Power iteration with two-sided bounds for the four-state quantum Potts model on a square

The bonds ⟨ij⟩ are 1–2, 1–4, 2–3, 3–4. Each site has one of four colours. A bond with equal colours has energy J, and each change of one site's colour has amplitude −h. Enclose the lowest eigenvalue E₀ for
  (a) J = −3; h = 2
  (b) J = 4; h = 1

Bounds are rounded outwards (lower ones down, upper ones up). Percentages come from the rounded numbers as printed.

(a) No off-diagonal element is positive, so by Perron–Frobenius some ground state is nonnegative and has every symmetry. Up to the site permutations (1 2 3 4) and (1 3), and renaming the colours, the amplitudes (with their weights) are ψ₁ on AAAA (4), ψ₂ on AAAB (48), ψ₃ on AABB (24), ψ₄ on AABC (96), ψ₅ on ABAB (12), ψ₆ on ABAC (48), ψ₇ on ABCD (24). The weight w counts the configurations that share an amplitude. H is symmetric for the squared norm Σ wψ², and ⟨H⟩ = Σ wψ(Hψ)/Σ wψ². On the amplitudes, H acts as
  (Hψ)₁ = −12ψ₁ − 24ψ₂
  (Hψ)₂ = −2ψ₁ − 10ψ₂ − 4ψ₃ − 8ψ₄ − 2ψ₅ − 4ψ₆
  (Hψ)₃ = −8ψ₂ − 6ψ₃ − 16ψ₄
  (Hψ)₄ = −4ψ₂ − 4ψ₃ − 11ψ₄ − 4ψ₆ − 4ψ₇
  (Hψ)₅ = −8ψ₂ − 16ψ₆
  (Hψ)₆ = −4ψ₂ − 8ψ₄ − 4ψ₅ − 4ψ₆ − 4ψ₇
  (Hψ)₇ = −16ψ₄ − 8ψ₆

For any positive ψ, E₀ lies between the least and the greatest ratio Hψ/ψ (Collatz–Wielandt), taken entry by entry. A well-chosen constant minus H amplifies the ground state. Apply −10 − H repeatedly, removing common factors. Each row gives valid bounds, rounded outwards, with the first entry that sets each, and the best are kept:
ψ | Hψ | least ratio | greatest ratio
(1, 1, 1, 1, 1, 1, 1) | (−36, −30, −30, −27, −24, −24, −24) | −36.0000 (ψ₁) | −24.0000 (ψ₅)
(26, 20, 20, 17, 14, 14, 14) | (−792, −552, −552, −459, −384, −384, −384) | −30.4616 (ψ₁) | −27.0000 (ψ₄)
(532, 352, 352, 289, 244, 244, 244) | (−14832, −9768, −9552, −7947, −6720, −6648, −6576) | −27.8797 (ψ₁) | −26.9508 (ψ₇)
The last ψ has ⟨H⟩ = −633826080/23072224 ≤ −27.4713.

Hence −27.8797 ≤ E₀ ≤ −27.4713, a gap of 2.6% of the trial energy's depth below the best unsymmetrized configuration (at −12). Numerically (uncertified) E₀ ≈ −27.4751, so the lower bound has over 99% of the slack.

(b) Now
  (Hψ)₁ = 16ψ₁ − 12ψ₂
  (Hψ)₂ = −ψ₁ + 6ψ₂ − 2ψ₃ − 4ψ₄ − ψ₅ − 2ψ₆
  (Hψ)₃ = −4ψ₂ + 8ψ₃ − 8ψ₄
  (Hψ)₄ = −2ψ₂ − 2ψ₃ − 2ψ₆ − 2ψ₇
  (Hψ)₅ = −4ψ₂ − 8ψ₆
  (Hψ)₆ = −2ψ₂ − 4ψ₄ − 2ψ₅ − 2ψ₆ − 2ψ₇
  (Hψ)₇ = −8ψ₄ − 4ψ₆

Apply 10 − H repeatedly:
ψ | Hψ | least ratio | greatest ratio
(1, 1, 1, 1, 1, 1, 1) | (4, −4, −4, −8, −12, −12, −12) | −12.0000 (ψ₅) | 4.0000 (ψ₁)
(3, 7, 7, 9, 11, 11, 11) | (−36, −44, −44, −72, −116, −116, −116) | −12.0000 (ψ₁) | −6.2857 (ψ₂)
(33, 57, 57, 81, 113, 113, 113) | (−156, −468, −420, −680, −1132, −1116, −1100) | −10.0177 (ψ₅) | −4.7272 (ψ₁)
The last ψ has ⟨H⟩ = (−20592 − 1280448 − 574560 − 5287680 − 1534992 − 6053184 − 2983200)/(4356 + 155952 + 77976 + 629856 + 153228 + 612912 + 306456) ≤ −9.1381.

Hence −10.0177 ≤ E₀ ≤ −9.1381, a gap of 9.6% of the trial energy's depth below the best unsymmetrized configuration (at 0). Numerically E₀ ≈ −9.2187, so the lower bound has 91% of the slack.